28 free fermions in a heptomino

A B ·
C D ·
E F G

A to G are unit squares. Spinless fermions fill the lowest 28 levels λₙ of the continuum −∇² in their union, which has hard walls. Bound each level and the total energy. Which level is sin πx sin πy?

Bounds are rounded outwards (lower ones down, upper ones up). Gaps and percentages come from the printed bounds.

With area 7, the Li–Yau bound on the sum is 2π×28²/7 ≥ 703.7. Cutting the region into rectangles, and freeing each side that isn't entirely wall, lowers every level. A rectangle's levels are π² times the sum of (half-waves/length)² along x and y:

piece | size | hard on | levels/π²
ABCDEF | 2×3 | left, bottom, top | (1/4)² + (1/3)² = 25/144; (1/4)² + (2/3)² = 73/144; (3/4)² + (1/3)² = 97/144; (3/4)² + (2/3)² = 145/144; (1/4)² + 1 = 17/16; (3/4)² + 1 = 25/16; (5/4)² + (1/3)² = 241/144; (1/4)² + (4/3)² = 265/144; (5/4)² + (2/3)² = 289/144; (3/4)² + (4/3)² = 337/144; (5/4)² + 1 = 41/16; (1/4)² + (5/3)² = 409/144; (7/4)² + (1/3)² = 457/144; (3/4)² + (5/3)² = 481/144; (5/4)² + (4/3)² = 481/144; (7/4)² + (2/3)² = 505/144; (1/4)² + 2² = 65/16; (7/4)² + 1 = 65/16; (5/4)² + (5/3)² = 625/144; (3/4)² + 2² = 73/16; (7/4)² + (4/3)² = 697/144; (9/4)² + (1/3)² = 745/144; (1/4)² + (7/3)² = 793/144; (9/4)² + (2/3)² = 793/144; (5/4)² + 2² = 89/16; too high: (7/4)² + (5/3)² = 841/144
G | 1×1 | right, bottom, top | (1/2)² + 1 = 5/4; (3/2)² + 1 = 13/4; (1/2)² + 2² = 17/4; too high: (3/2)² + 2² = 25/4

Hard partitions raise every level:

piece | size | levels/π²
ABCDEF | 2×3 | (1/2)² + (1/3)² = 13/36; (1/2)² + (2/3)² = 25/36; 1 + (1/3)² = 10/9; (1/2)² + 1 = 5/4; 1 + (2/3)² = 13/9; 1 + 1 = 2; (1/2)² + (4/3)² = 73/36; (3/2)² + (1/3)² = 85/36; (3/2)² + (2/3)² = 97/36; 1 + (4/3)² = 25/9; (1/2)² + (5/3)² = 109/36; (3/2)² + 1 = 13/4; 1 + (5/3)² = 34/9; (3/2)² + (4/3)² = 145/36; 2² + (1/3)² = 37/9; (1/2)² + 2² = 17/4; 2² + (2/3)² = 40/9; 1 + 2² = 5; 2² + 1 = 5; (3/2)² + (5/3)² = 181/36; (1/2)² + (7/3)² = 205/36; 2² + (4/3)² = 52/9; (3/2)² + 2² = 25/4; (5/2)² + (1/3)² = 229/36; 1 + (7/3)² = 58/9; too high: (5/2)² + (2/3)² = 241/36
G | 1×1 | 1 + 1 = 2; 1 + 2² = 5; 2² + 1 = 5; too high: 2² + 2² = 8

Crouzeix–Raviart levels μₙ on triangles of diameter at most h give 1/λₙ ≤ 1/μₙ + (0.1893h)² (Liu). This proves λ₃₁ ≥ 67.9, which lets the Lehmann–Goerisch method turn 30 piecewise polynomial Ritz functions into lower bounds. Level by level, there are four lower bounds and two upper ones:

n | ≥ cut | ≥ enclosing 3×3 box | ≥ Liu | ≥ Lehmann | ≤ Ritz | ≤ partitioned
1 | 1.71 | 2.19 | 3.47 | 3.4828 | 3.4830 | 3.57
2 | 5.00 | 5.48 | 6.59 | 6.6057 | 6.6058 | 6.86
3 | 6.64 | 5.48 | 10.11 | 10.1479 | 10.1480 | 10.97
4 | 9.93 | 8.77 | 11.83 | 11.8675 | 11.8676 | 12.34
5 | 10.48 | 10.96 | 12.94 | 12.9920 | 12.9921 | 14.26
6 | 12.33 | 10.96 | 15.64 | 15.6978 | 15.6979 | 19.74
7 | 15.42 | 14.25 | 19.64 | 19.7392 | 19.7393 | 19.74
8 | 16.51 | 14.25 | 19.89 | 19.9776 | 19.9777 | 20.02
9 | 18.16 | 18.64 | 22.65 | 22.7707 | 22.7708 | 23.31
10 | 19.80 | 18.64 | 25.10 | 25.2443 | 25.2444 | 26.60
11 | 23.09 | 19.73 | 26.84 | 27.0233 | 27.0234 | 27.42
12 | 25.29 | 21.93 | 29.52 | 29.6995 | 29.6996 | 29.89
13 | 28.03 | 21.93 | 30.06 | 30.2692 | 30.2693 | 32.08
14 | 31.32 | 27.41 | 34.60 | 34.8797 | 34.8798 | 37.29
15 | 32.07 | 27.41 | 36.13 | 36.4643 | 36.4645 | 39.76
16 | 32.96 | 28.51 | 38.72 | 39.1051 | 39.1052 | 40.58
17 | 32.96 | 28.51 | 40.82 | 41.1537 | 41.1540 | 41.95
18 | 34.61 | 31.80 | 41.37 | 41.6932 | 41.6935 | 43.87
19 | 40.09 | 31.80 | 43.17 | 43.5873 | 43.5876 | 49.35
20 | 40.09 | 35.09 | 44.86 | 45.2742 | 45.2746 | 49.35
21 | 41.94 | 37.28 | 48.81 | 49.3477 | 49.3482 | 49.35
22 | 42.83 | 37.28 | 48.81 | 49.3477 | 49.3482 | 49.35
23 | 45.03 | 40.57 | 48.91 | 49.5087 | 49.5090 | 49.63
24 | 47.77 | 40.57 | 54.90 | 55.6307 | 55.6315 | 56.21
25 | 51.06 | 43.86 | 55.57 | 56.1637 | 56.1653 | 57.03
26 | 54.35 | 43.86 | 57.77 | 58.5474 | 58.5488 | 61.69
27 | 54.35 | 44.96 | 60.20 | 60.9869 | 60.9898 | 62.79
28 | 54.89 | 44.96 | 62.19 | 63.0610 | 63.0650 | 63.61

Below, bracketing sums the cut and partitioned columns, and the finer Liu row and the last row sum theirs. The other rows are separate runs. Rows with a polynomial degree use Lehmann–Goerisch and Ritz, on meshes that are plain or graded towards the re-entrant corners. Liu's totals are compared with the last upper bound.

method | size | total ≥ | total ≤ | gap/upper | time
bracketing | 2 and 2 pieces | 828 | 999 | 17% | –
Liu, h = 0.25 | 648 edges | 833.5 | – | 13% | 0.1 s
Liu, h = 0.063 | 10656 edges | 951.1 | – | 0.96% | 3.5 s
degree 2 | 201 functions | no bound, as Ritz value 30 is 69.50 | 990.7 | – | 20 ms
degree 3 | 469 functions | 947 | 963 | 1.7% | 80 ms
degree 3, graded | 571 functions | 948 | 963 | 1.6% | 0.1 s
degree 5, graded | 1921 functions | 960.268 | 960.284 | 0.0017% | 0.2 s

The function sin πx sin πy vanishes on every grid line, so 2π² = 19.739… is an exact level. Only the enclosure of λ₇ contains it, so it is that level, and simple. It has 7 nodal domains, which is all that Courant's theorem allows.